An acceptor in a spherical valence band under uniaxial strain

The Luttinger parameters are γ₁ = 1 and γ₂ = γ₃ = 0.3. With spin-3/2 matrices J, in effective atomic units, H = 0.875p² − 0.3(p·J)² + 0.25J_z² − 1/r. Enclose E, the lowest level with F_z = L_z + J_z = 1/2 and odd parity, in the 3D continuum.

Bounds are rounded outwards (lower ones down, upper ones up). Gaps and percentages come from the printed numbers.

The bands' inverse masses are 0.4 and 1.6. At p = 0 the states J_z = 3/2, 1/2, −1/2, −3/2 have energies 0.5625, 0.0625, 0.0625 and 0.5625, so the lowest edge is E₀ = 0.0625. The kinetic energy is ½p·Gp for a 12×12 matrix G, whose symmetric choice has eigenvalues −0.2 (×4), 1.3 (×6) and 2.5 (×2). The momenta commute, so 0.6iε_abc J_c can be added to G_ab for free, which makes them 0.4 (×10) and 4 (×2).

The kinetic energy is at least 0.2p², and the sector's lowest Coulomb level has n = 2, so E ≥ −1/(2·0.4·2²) + 0.0625 ≥ −0.2500. From above, the trial function r e^(−λr) with nℓ, m, spin = 2p, 1, −1/2 has ⟨H⟩ = 0.44λ² − 0.5λ + 0.0625, and λ = 0.57 gives E ≤ −0.0795.

To prove E ≥ ε, show that H − ε has no negative eigenvalue. For a share t of the kinetic energy, write H − ε = [t(p² + λ²)/2 − 1/r] + W. The bracket is diagonal in the Sturmians, which are Coulomb functions with the common exponent λ and ⟨1/r⟩ = 1. Its entries are tλn − 1, with n = radial nodes + ℓ + 1, so only the first few are negative. W is a sum of squares ‖Xψ‖². Projecting each Xψ on a few Sturmians can only lower it, and leaves a finite matrix (Bazley–Fox).

Now every square is projected on n ≤ N + 1 and ℓ ≤ max ℓ + 1. The upper bound is Rayleigh–Ritz's on n ≤ N, with its own λ, and both are checked in interval arithmetic.
N | max ℓ | functions | λ | t | lower | upper | gap/binding | seconds, given λ
2 | 1 | 3 | 1.1 | 0.36 | −0.160 | −0.091 | 0.36 | 0.1
3 | 2 | 6 | 1 | 0.39 | −0.1365 | −0.100 | 0.19 | 0.09
4 | 3 | 13 | 1 | 0.39 | −0.1326 | −0.1280 | 0.024 | 0.09
6 | 5 | 31 | 1 | 0.388 | −0.13156 | −0.13109 | 0.0024 | 0.2
8 | 6 | 53 | 1 | 0.387 | −0.131428 | −0.131311 | 6.0e-4 | 0.2
11 | 7 | 102 | 1 | 0.387 | −0.131389 | −0.1313676 | 1.1e-4 | 0.3
15 | 8 | 162 | 1 | 0.387 | −0.1313782 | −0.1313735 | 2.4e-5 | 0.4
21 | 9 | 300 | 1 | 0.387 | −0.13137536 | −0.13137453 | 4.3e-6 | 0.7
29 | 11 | 524 | 1 | 0.387 | −0.13137476 | −0.13137457 | 9.8e-7 | 2
The binding energy obeys 0.19387457 ≤ E₀ − E ≤ 0.19387476, and relative gaps use its lower end. The earlier lower bound falls short of the best upper one by 61% (heaviest mass).

At N = 15 and ε = −0.1313782, W = ½p·(G − 0.387)p + diag(0.5003782, 0.0003782, 0.0003782, 0.5003782).

Keeping only the lowest angular momenta, at N = 15 and the same λ, with t searched afresh:
max ℓ | its weight in ψ at N = 29 (uncertified) | lower | upper
1 | 0.9537 | −0.157 | −0.101
3 | 0.0457 | −0.13160 | −0.13096
5 | 6.0e-4 | −0.1313800 | −0.1313694

The best Ritz function's moments (uncertified), with the first trial's in brackets, are ⟨1/r⟩ ≈ 0.464 (0.285), ⟨r⟩ ≈ 2.84 (4.39), ⟨p²⟩ ≈ 0.931 (0.325), ⟨J_z⟩ ≈ −0.374 (−0.500) and ⟨J_z²⟩ ≈ 0.403 (0.250).

Other levels, bounded the same way:
sector | level | lower | upper | level − E ≥ | ≤
F_z = 3/2, even | 1 | −0.28251 | −0.28228 | −0.15114 | −0.15090
F_z = 1/2, even | 1 | −0.63911 | −0.63901 | −0.50774 | −0.50763
F_z = 3/2, odd | 1 | −0.12329 | −0.12328 | 0.00808 | 0.00810

The sector's lowest level of H + gJ_z² is concave in g, and its slope is the mean ⟨J_z²⟩. So the chords between lower bounds at ±g and E ≤ −0.13137457 enclose that mean.
g | lower at g | lower at −g | mean ≥ | ≤
0.07 | −0.10502932 | −0.16215494 | 0.376 | 0.440
0.007 | −0.12857820 | −0.13421457 | 0.3994 | 0.4058
0.0008 | −0.13105304 | −0.13169708 | 0.4019 | 0.4032